H₄³⁺ as a rhombus: a lower bound from the local energy of a combination of Slater functions

An electron moves around these fixed nuclei, with positions (x, y, z) in bohr:
  1: charge 1 at (2.44, 0, 0)
  2: charge 1 at (−2.44, 0, 0)
  3: charge 1 at (0, 1.4, 0)
  4: charge 1 at (0, −1.4, 0)
E is the ground-state energy. In atomic units, without the constant repulsion between the nuclei, H = −∇²/2 + V, where V is the sum over the nuclei of −(charge)/(distance from the nucleus). Write Δ for ∇².
A variational calculation with many Gaussians gives E ≈ −1.7341 (computed). The task is to prove a lower bound without a basis set.

Terms that are alike share a coefficient, and are written as sums:
  Σ is over all the nuclei
  Σ_A is over nuclei 1 and 2
  Σ_B is over nuclei 3 and 4
  Σ_K is over the pairs (1, 3), (1, 4), (2, 3) and (2, 4), 2.8 apart
  Σ_L is over the pair (3, 4), 2.8 apart
  Σ_T is over the triples (1, 3, 4) and (2, 3, 4)
Inside a sum, a, b and d are the electron's distances from the first, second and third nucleus. So |∇a| = 1 and Δa = 2/a, and c = ∇a·∇b is the cosine of the angle between the directions to the two nuclei. Also r² = x² + y² + z².

For a positive function P, which may have cusps but no kink across a surface, the local energy of φ = P is
  W = Hφ/φ = V − ΔP/(2P).
For any state ψ, integration by parts gives ⟨ψ|H − W|ψ⟩ = ∫|∇ψ − ψ∇φ/φ|²/2 ≥ 0, so E ≥ inf W (Barta's inequality). If P is a linear combination of fixed functions, W ≥ a given bound is one linear constraint on the coefficients for each point, so the best bound comes from linear programs, and needs no integrals. Only a few constraints are active. Adding a multiple of f to P changes W at the rate ((V − W)f − Δf/2)/P. The sum of these rates, weighted by the active constraints' Lagrange multipliers, is the rate at which the best bound starts to change, so it gives the coefficient's sign. The exception is an f that outgrows P far away, as a negative coefficient would then make P negative. Limits are for ε → 0⁺. Where W diverges, the constraint is that its leading coefficient is not negative, and the rates are those of that coefficient. The rates use the printed coefficients. Multipliers and optimized values are only computed. The multipliers add up to 1, apart from those where W diverges, and negligible ones are left out. “Proved” means that P > 0 and W ≥ the bound were verified for all configurations by interval arithmetic on boxes, with 1/r as a coordinate far away, and with each pole bounded through its coefficient. Proved bounds are rounded down, and the gaps and their percentages come from the bounds and E as printed.

Far away, W tends to −k²/2 if P falls off as exp(−kr), so the bound can only approach E if k ≤ √(−2E) ≈ 1.86. Start with equal orbitals on all the nuclei, P = Σ(exp(−1.7a)). At a nucleus, W has a pole with coefficient 1.7/P minus the charge. For one nucleus of each kind:
  nucleus 1: P ≈ 1.017, coefficient 0.672
  nucleus 3: P ≈ 1.025, coefficient 0.659
No pole is negative, and E ≥ −2.58 is proved, which leaves a gap of 0.85 to the computed E. W is lowest at (0.6, 0, 0), 1.5 from nuclei 3 and 4, which is constraint (1).

Each new term comes from a scan of simple ones, with exponents and constants sized from the variational calculation. Every candidate in turn is added, with all the coefficients roughly optimized, and is set aside if that fails or makes them very large. One of the rest is picked by how close its bound comes to the computed E, with a penalty for a long formula. The other candidates shown are sampled afterwards, favouring those that gain, but leaving out any that beat it or nearly tie. Pairs of the candidates shown are tried too, though some may be skipped. A pair is kept only if it looks clearly better than those tried that include the term picked and have no tiny coefficient. The search also tries dropping a term that it added earlier. These tries are reported only when they are adopted.

Round 1. About 80 candidates are tried for a term βf, including these:
  f = Σ_T(exp(−0.57a − 0.57b − 0.57d)).
  f = Σ_A(a exp(−1.7a)), Δf = Σ_A((2/a − 6.8 + 2.89a) exp(−1.7a)). It outgrows P far away, so β ≥ 0.
  f = Σ_K(exp(−1.7a − 0.85b)), Δf = Σ_K((−3.4/a − 1.7/b + 0.7225(5 + 4c)) exp(−1.7a − 0.85b)).
  f = Σ_T((a + b + d) exp(−0.57a − 0.57b − 0.57d)).
  f = x² exp(−3√(2 + r²)), Δf = (2 + 9r²x²/(2 + r²) + 3r²x²/((2 + r²)√(2 + r²)) − 21x²/√(2 + r²)) exp(−3√(2 + r²)).
  f = x² exp(−1.7√(2 + r²))/(2 + r²), Δf = (2/(2 + r²) − 11.9x²/((2 + r²)√(2 + r²)) − 14x²/(2 + r²)² + 2.89r²x²/(2 + r²)² + 8.5r²x²/((2 + r²)²√(2 + r²)) + 8r²x²/(2 + r²)³) exp(−1.7√(2 + r²)).
  f = Σ_K(exp(−0.85a − 0.85b)), Δf = Σ_K((−1.7/a − 1.7/b + 1.445(1 + c)) exp(−0.85a − 0.85b)).
With all the coefficients optimized again:
  f | rate at (1) | best β | bound
  Σ_T(exp(−0.57a − 0.57b − 0.57d)) | 0.57 | 6.9 | −1.93
  Σ_A(a exp(−1.7a)) | 0.20 | 0.68 | −2.54
  Σ_K(exp(−1.7a − 0.85b)) | 0.062 | 0.35 | −2.56
  Σ_T((a + b + d) exp(−0.57a − 0.57b − 0.57d)) | 2.4 | 1.2 | −1.90
  x² exp(−3√(2 + r²)) | 0.065 | 0.17 | −2.56
  x² exp(−1.7√(2 + r²))/(2 + r²) | 0.20 | 0.055 | −2.56
  Σ_K(exp(−0.85a − 0.85b)) | 0.60 | 15 | −2.06
Keep Σ_T((a + b + d) exp(−0.57a − 0.57b − 0.57d)), so that P = Σ(exp(−1.7a)) + β Σ_T((a + b + d) exp(−0.57a − 0.57b − 0.57d)).
With β = 1.2, E ≥ −1.906 is proved, which leaves a gap of 0.17.
At the optimum, the active constraint is:
  (1) (0, 0.73, 0), 0.67 from nucleus 3: multiplier 1

Round 2. About 80 candidates are tried for a term γf, including these:
  f = Σ_K(exp(−0.34a − 1.36b)), Δf = Σ_K((−0.68/a − 2.72/b + 0.1156(17 + 8c)) exp(−0.34a − 1.36b)).
  f = Σ_K(exp(−0.85a − 0.85b)).
  f = Σ_B(a exp(−3a)), Δf = Σ_B((2/a − 12 + 9a) exp(−3a)).
  f = Σ_K(exp(−1.7a − 0.85b)).
  f = Σ_T(exp(−0.57a − 0.57b − 0.57d)).
  f = z² exp(−1.7√(2 + r²))/(2 + r²), Δf = (2/(2 + r²) − 11.9z²/((2 + r²)√(2 + r²)) − 14z²/(2 + r²)² + 2.89r²z²/(2 + r²)² + 8.5r²z²/((2 + r²)²√(2 + r²)) + 8r²z²/(2 + r²)³) exp(−1.7√(2 + r²)).
  f = Σ_L(exp(−0.85a − 0.85b)), Δf = Σ_L((−1.7/a − 1.7/b + 1.445(1 + c)) exp(−0.85a − 0.85b)).
With all the coefficients optimized again:
  f | rate at (1) | best γ | bound
  Σ_K(exp(−0.34a − 1.36b)) | 0.11 | 0.39 | −1.876
  Σ_K(exp(−0.85a − 0.85b)) | −0.0073 | no gain (meaning under about 1% of what is left to gain)
  Σ_B(a exp(−3a)) | 0.12 | 0.29 | −1.877
  Σ_K(exp(−1.7a − 0.85b)) | −0.013 | −0.22 | −1.903
  Σ_T(exp(−0.57a − 0.57b − 0.57d)) | 0.033 | 2.9 | −1.840
  z² exp(−1.7√(2 + r²))/(2 + r²) | −0.027 | −1.7 | −1.866
  Σ_L(exp(−0.85a − 0.85b)) | 0.078 | 0.73 | −1.875
Keep Σ_T(exp(−0.57a − 0.57b − 0.57d)), so that P = Σ(exp(−1.7a)) + β Σ_T((a + b + d) exp(−0.57a − 0.57b − 0.57d)) + γ Σ_T(exp(−0.57a − 0.57b − 0.57d)).
With γ = 3 and β = 0.9, E ≥ −1.841 is proved, which leaves a gap of 0.11.
At the optimum, the active constraint is:
  (1) (0.8, 1.4, 0), 0.80 from nucleus 3: multiplier 1

Round 3. About 80 candidates are tried for a term δf, including these:
  f = Σ_B(a³ exp(−1.7a)), Δf = Σ_B((12a − 13.6a² + 2.89a³) exp(−1.7a)). It outgrows P far away, so δ ≥ 0.
  f = Σ_L(exp(−1.7a − 0.85b) + exp(−0.85a − 1.7b)), Δf = Σ_L((−3.4/a − 1.7/b + 0.7225(5 + 4c)) exp(−1.7a − 0.85b) + (−1.7/a − 3.4/b + 0.7225(5 + 4c)) exp(−0.85a − 1.7b)).
  f = Σ_B(a exp(−1.7a)), Δf = Σ_B((2/a − 6.8 + 2.89a) exp(−1.7a)). It outgrows P far away, so δ ≥ 0.
  f = y² exp(−3√(5 + r²)), Δf = (2 + 9r²y²/(5 + r²) + 3r²y²/((5 + r²)√(5 + r²)) − 21y²/√(5 + r²)) exp(−3√(5 + r²)).
With all the coefficients optimized again:
  f | rate at (1) | best δ | bound
  Σ_B(a³ exp(−1.7a)) | −0.58 | no gain
  Σ_L(exp(−1.7a − 0.85b) + exp(−0.85a − 1.7b)) | −0.014 | −0.39 | −1.837
  Σ_B(a exp(−1.7a)) | 0.18 | 0.27 | −1.801
  y² exp(−3√(5 + r²)) | 0.00073 | 70 | −1.803
Keep Σ_B(a exp(−1.7a)), so that P = Σ(exp(−1.7a)) + β Σ_T((a + b + d) exp(−0.57a − 0.57b − 0.57d)) + γ Σ_T(exp(−0.57a − 0.57b − 0.57d)) + δ Σ_B(a exp(−1.7a)).
With δ = 0.26, γ = 4 and β = 0.7, E ≥ −1.803 is proved, which leaves a gap of 0.069.
At the optimum, the active constraints are:
  (1) (1.92, 1.07, 0), 1.2 from nucleus 1: multiplier 0.56
  (2) (0, 1.14, 0.5), 0.56 from nucleus 3: multiplier 0.44

Round 4. So far k = 1.7. Try other values in P = Σ(exp(−ka)) + β Σ_T((a + b + d) exp(−ka/3 − kb/3 − kd/3)) + γ Σ_T(exp(−ka/3 − kb/3 − kd/3)) + δ Σ_B(a exp(−ka)), with k/3 rounded up to two digits, optimizing the coefficients for each:
  k = 1.3: −1.8868
  k = 1.4: −1.8352
  k = 1.6: −1.8006
  k = 1.7: −1.8008
  k = 1.8: −1.8023
Keep k = 1.6, so that P = Σ(exp(−1.6a)) + β Σ_T((a + b + d) exp(−0.54a − 0.54b − 0.54d)) + γ Σ_T(exp(−0.54a − 0.54b − 0.54d)) + δ Σ_B(a exp(−1.6a)).
With δ = 0.24, γ = 5 and β = 0.18, E ≥ −1.802 is proved, which leaves a gap of 0.068.
At the optimum, the active constraints are:
  (1) (1.8, 1.2, 0), 1.4 from nucleus 1: multiplier 0.55
  (2) (0, 1.16, 0.51), 0.56 from nucleus 3: multiplier 0.45

Round 5. About 80 candidates are tried for a term ηf, including these:
  f = Σ_K(a exp(−1.6b)), Δf = Σ_K((2/a − 3.2a/b + 2.56a − 3.2c) exp(−1.6b)).
  f = Σ_L((a − b)² exp(−0.8a − 0.8b)), Δf = Σ_L((4(a − b)/a − 1.6(a − b)²/a − 4(a − b)/b − 1.6(a − b)²/b + 4(1 − c) + 1.28(1 + c)(a − b)²) exp(−0.8a − 0.8b)).
  f = Σ_K((a − b) exp(−1.6a)), Δf = Σ_K((2/a − 2/b − 6.4 + 3.2b/a + 2.56a − 2.56b + 3.2c) exp(−1.6a)).
  f = Σ_K(ab exp(−0.8a − 0.8b)), Δf = Σ_K((2a/b + 2b/a − 1.6a(2 + c) − 1.6b(2 + c) + 2c + 1.28ab(1 + c)) exp(−0.8a − 0.8b)). It outgrows P far away, so η ≥ 0.
With all the coefficients optimized again:
  f | rates at (1), (2) | weighted sum | best η | bound
  Σ_K(a exp(−1.6b)) | −0.40, 0.61 | 0.055 | 0.045 | −1.800
  Σ_L((a − b)² exp(−0.8a − 0.8b)) | −0.039, 0.30 | 0.11 | 0.41 | −1.775
  Σ_K((a − b) exp(−1.6a)) | 0.77, −0.0053 | 0.42 | 0.074 | −1.782
  Σ_K(ab exp(−0.8a − 0.8b)) | 0.33, −0.52 | −0.053 | no gain
Keep Σ_L((a − b)² exp(−0.8a − 0.8b)), so that P = Σ(exp(−1.6a)) + β Σ_T((a + b + d) exp(−0.54a − 0.54b − 0.54d)) + γ Σ_T(exp(−0.54a − 0.54b − 0.54d)) + δ Σ_B(a exp(−1.6a)) + η Σ_L((a − b)² exp(−0.8a − 0.8b)).
With η = 0.4, δ = 0.2, γ = 7.1 and β = 0.38, E ≥ −1.776 is proved, which leaves a gap of 0.042.
At the optimum, the active constraints are:
  (1) (2, 0.9, 0), 1.0 from nucleus 1: multiplier 0.59
  (2) (0.57, 1.69, 0), 0.64 from nucleus 3: multiplier 0.31
  (3) (0, 0, 0.2), 1.4 from nuclei 3 and 4: multiplier 0.1

Round 6. About 80 candidates are tried for a term ζf, including these:
  f = Σ_B(a² exp(−1.6a)), Δf = Σ_B((6 − 9.6a + 2.56a²) exp(−1.6a)). It outgrows P far away, so ζ ≥ 0.
  f = Σ_A(exp(−1.6a)/(1 + a)), Δf = Σ_A((−3.2/(a(1 + a)) + 2.56/(1 + a) − 2/(a(1 + a)²) + 3.2/(1 + a)² + 2/(1 + a)³) exp(−1.6a)).
  f = Σ_L((a² − b²) exp(−6a) + (b² − a²) exp(−6b)), Δf = Σ_L((−36a + 12b²/a + 36a² − 36b² + 24bc) exp(−6a) + (12a²/b − 36b − 36a² + 24ac + 36b²) exp(−6b)).
  f = Σ_A(exp(−3a)), Δf = Σ_A((9 − 6/a) exp(−3a)).
With all the coefficients optimized again:
  f | rates at (1), (2), (3) | weighted sum | best ζ | bound
  Σ_B(a² exp(−1.6a)) | −0.010, −0.31, 0.048 | −0.097 | no gain
  Σ_A(exp(−1.6a)/(1 + a)) | −0.073, −0.010, −0.013 | −0.047 | −0.20 | −1.769
  Σ_L((a² − b²) exp(−6a) + (b² − a²) exp(−6b)) | 0.00053, 1.5, 0.010 | 0.47 | 0.0018 | −1.774
  Σ_A(exp(−3a)) | −0.13, −0.0021, −0.0035 | −0.078 | −0.16 | −1.770
Keep Σ_A(exp(−1.6a)/(1 + a)), so that P = Σ(exp(−1.6a)) + β Σ_T((a + b + d) exp(−0.54a − 0.54b − 0.54d)) + γ Σ_T(exp(−0.54a − 0.54b − 0.54d)) + δ Σ_B(a exp(−1.6a)) + η Σ_L((a − b)² exp(−0.8a − 0.8b)) + ζ Σ_A(exp(−1.6a)/(1 + a)).
With ζ = −0.2, η = 0.3, δ = 0.28, γ = 6.6 and β = 0.29, E ≥ −1.77 is proved, which leaves a gap of 0.036.

In all, P = Σ(exp(−1.6a)) + 0.29 Σ_T((a + b + d) exp(−0.54a − 0.54b − 0.54d)) + 6.6 Σ_T(exp(−0.54a − 0.54b − 0.54d)) + 0.28 Σ_B(a exp(−1.6a)) + 0.3 Σ_L((a − b)² exp(−0.8a − 0.8b)) − 0.2 Σ_A(exp(−1.6a)/(1 + a))
gives E ≥ −1.77. The gap is 2.1% of the binding energy, −E.